Barta and Temple with polynomials for a Coulomb-plus-quadratic potential in a disc

(a) A particle in the unit disc, with ψ = 0 on the boundary, has H = −∇² + V with V = 8r² − 3/r (ħ²/2m = 1). E₀ is its lowest energy with angular momentum ℓ = 1. Enclose E₀.
(b) As in (a), with V = 8r² − 6/r.

Bounds are rounded outwards (lower ones down, upper ones up), the second level without V is rounded down, and energy variances are rounded up. Gaps and percentages come from the rounded numbers as printed.

(a) Writing ψ = re^(iθ)f(r) makes f a radial function in 4 dimensions, with ∇²f = f″ + 3f′/r and weight r³.

If f > 0 inside, Barta's inequality gives E₀ ≥ inf U, where U = Hf/f.

For f = (1 − r)(1 − 3r/5) = 1 − 8r/5 + 3r²/5, Hf = 9/(5r) − 9r/5 + 8r² − 64r³/5 + 24r⁴/5, and
  r(5 − 3r)(U − 19/2) = 9 − 77r/2 + 57r²/2 + 40r³ − 24r⁴ = (r − 1/3)²[24r(1 − r) + 51/32] + (4375/96)(r − 11/25)² ≥ 0
so E₀ ≥ 19/2 = 9.5.

Without V the second level of this sector is j² > 49, with j the second zero of the Bessel function of order 1. As for hydrogen, −(1/6)∇² − 3/r ≥ −1²/(1/6) = −6, which leaves 5/6 of the kinetic energy. As
  V + 3/r = 8r² ≥ 0
H's second level is E₁ ≥ 245/6 − 6 > 34 = ρ. If E₁ ≥ ρ, then (H − E₀)(H − ρ) ≥ 0, so a state of mean energy η < ρ and variance σ² gives Temple's bounds η − σ²/(ρ − η) ≤ E₀ ≤ η.

For f = 1 − 5r/3 + 2r²/3, (H − 11)f = 2/r − 34/3 + 49r/3 + 2r²/3 − 40r³/3 + 16r⁴/3. Averaging over the normalized measure, ⟨rⁿ⟩ = 4/(n + 4). Then
  ‖f‖² = ⟨1 − 10r/3 + 37r²/9 − 20r³/9 + 4r⁴/9⟩ = 1 − 8/3 + 74/27 − 80/63 + 2/9 = 5/189
  (f, (H − 11)f) = ⟨2/r − 44/3 + 329r/9 − 307r²/9 − 32r³/9 + 28r⁴ − 160r⁵/9 + 32r⁶/9⟩ = 8/3 − 44/3 + 1316/45 − 614/27 − 128/63 + 14 − 640/81 + 64/45 = −4/567
  ‖(H − 11)f‖² = ⟨4/r² − 136/(3r) + 1744/9 − 3308r/9 + 595r²/3 + 1036r³/3 − 556r⁴ + 1408r⁵/9 + 1664r⁶/9 − 1280r⁷/9 + 256r⁸/9⟩ = 8 − 544/9 + 1744/9 − 13232/45 + 1190/9 + 592/3 − 278 + 5632/81 + 3328/45 − 5120/99 + 256/27 = 424/4455
so η = 11 + (−4/567)/(5/189) = 161/15 and σ² = (424/4455)/(5/189) − (4/15)² = 8728/2475. Thus E₀ ≥ 161/15 − (8728/2475)/(34 − 161/15) > 10.581.

So 10.581 ≤ E₀ ≤ 10.734, a gap of 1.0% of the kinetic energy (15.2). Numerically (uncertified) E₀ ≈ 10.7083. On the same scale the lower bounds 9.500 and 10.581 miss it by 7.9% and 0.84%, and the upper by 0.17%.

(b) For f = (1 − r)(1 − 121r/100 + 11r²/25) = 1 − 221r/100 + 33r²/20 − 11r³/25, Hf = 63/(100r) + 3/50 − 33r/10 + 266r²/25 − 442r³/25 + 66r⁴/5 − 88r⁵/25, and
  r(1 − r)(100 − 121r + 44r²)(U − 33/10) = 63 − 324r + 3993r²/10 + 1039r³/2 − 8114r⁴/5 + 1320r⁵ − 352r⁶ = (r − 1/2)²[r(r − 3/4)²(440 − 352r) + (1456/5)(r − 671/728)² + 7853/1820] + 3/40 + r/40 ≥ 0
so E₀ ≥ 33/10 = 3.3.

As for hydrogen, −(1/3)∇² − 6/r ≥ −2²/(1/3) = −12, which leaves 2/3 of the kinetic energy. As
  V + 6/r = 8r² ≥ 0
H's second level is E₁ ≥ 98/3 − 12 > 20 = ρ.

For f = 1 − 17r/8 + 3r²/2 − 3r³/8, (H − 4)f = 3/(8r) − 13/4 + 41r/8 + 17r²/4 − 31r³/2 + 12r⁴ − 3r⁵. Averaging over the normalized measure, ⟨rⁿ⟩ = 4/(n + 4). Then
  ‖f‖² = ⟨1 − 17r/4 + 481r²/64 − 57r³/8 + 123r⁴/32 − 9r⁵/8 + 9r⁶/64⟩ = 1 − 17/5 + 481/96 − 57/14 + 123/64 − 1/2 + 9/160 = 23/1344
  (f, (H − 4)f) = ⟨3/(8r) − 259/64 + 403r/32 − 373r²/32 − 125r³/8 + 3161r⁴/64 − 1707r⁵/32 + 483r⁶/16 − 9r⁷ + 9r⁸/8⟩ = 1/2 − 259/64 + 403/40 − 373/48 − 125/14 + 3161/128 − 569/24 + 483/40 − 36/11 + 3/8 = −1039/147840
  ‖(H − 4)f‖² = ⟨9/(64r²) − 39/(16r) + 461/32 − 241r/8 − 831r²/64 + 2453r³/16 − 3537r⁴/16 + 43r⁵/4 + 623r⁶/2 − 795r⁷/2 + 237r⁸ − 72r⁹ + 9r¹⁰⟩ = 9/32 − 13/4 + 461/32 − 241/10 − 277/32 + 2453/28 − 3537/32 + 43/9 + 623/5 − 1590/11 + 79 − 288/13 + 18/7 = 127/18018
so η = 4 + (−1039/147840)/(23/1344) = 9081/2530 and σ² = (127/18018)/(23/1344) − (1039/2530)² < 0.244. Thus E₀ ≥ 9081/2530 − 0.244/(20 − 9081/2530) > 3.5744.

So 3.5744 ≤ E₀ ≤ 3.5894, a gap of 0.091% of the kinetic energy (16.4). Numerically (uncertified) E₀ ≈ 3.58525. On the same scale the lower bounds 3.3000 and 3.5744 miss it by 1.7% and 0.066%, and the upper by 0.025%.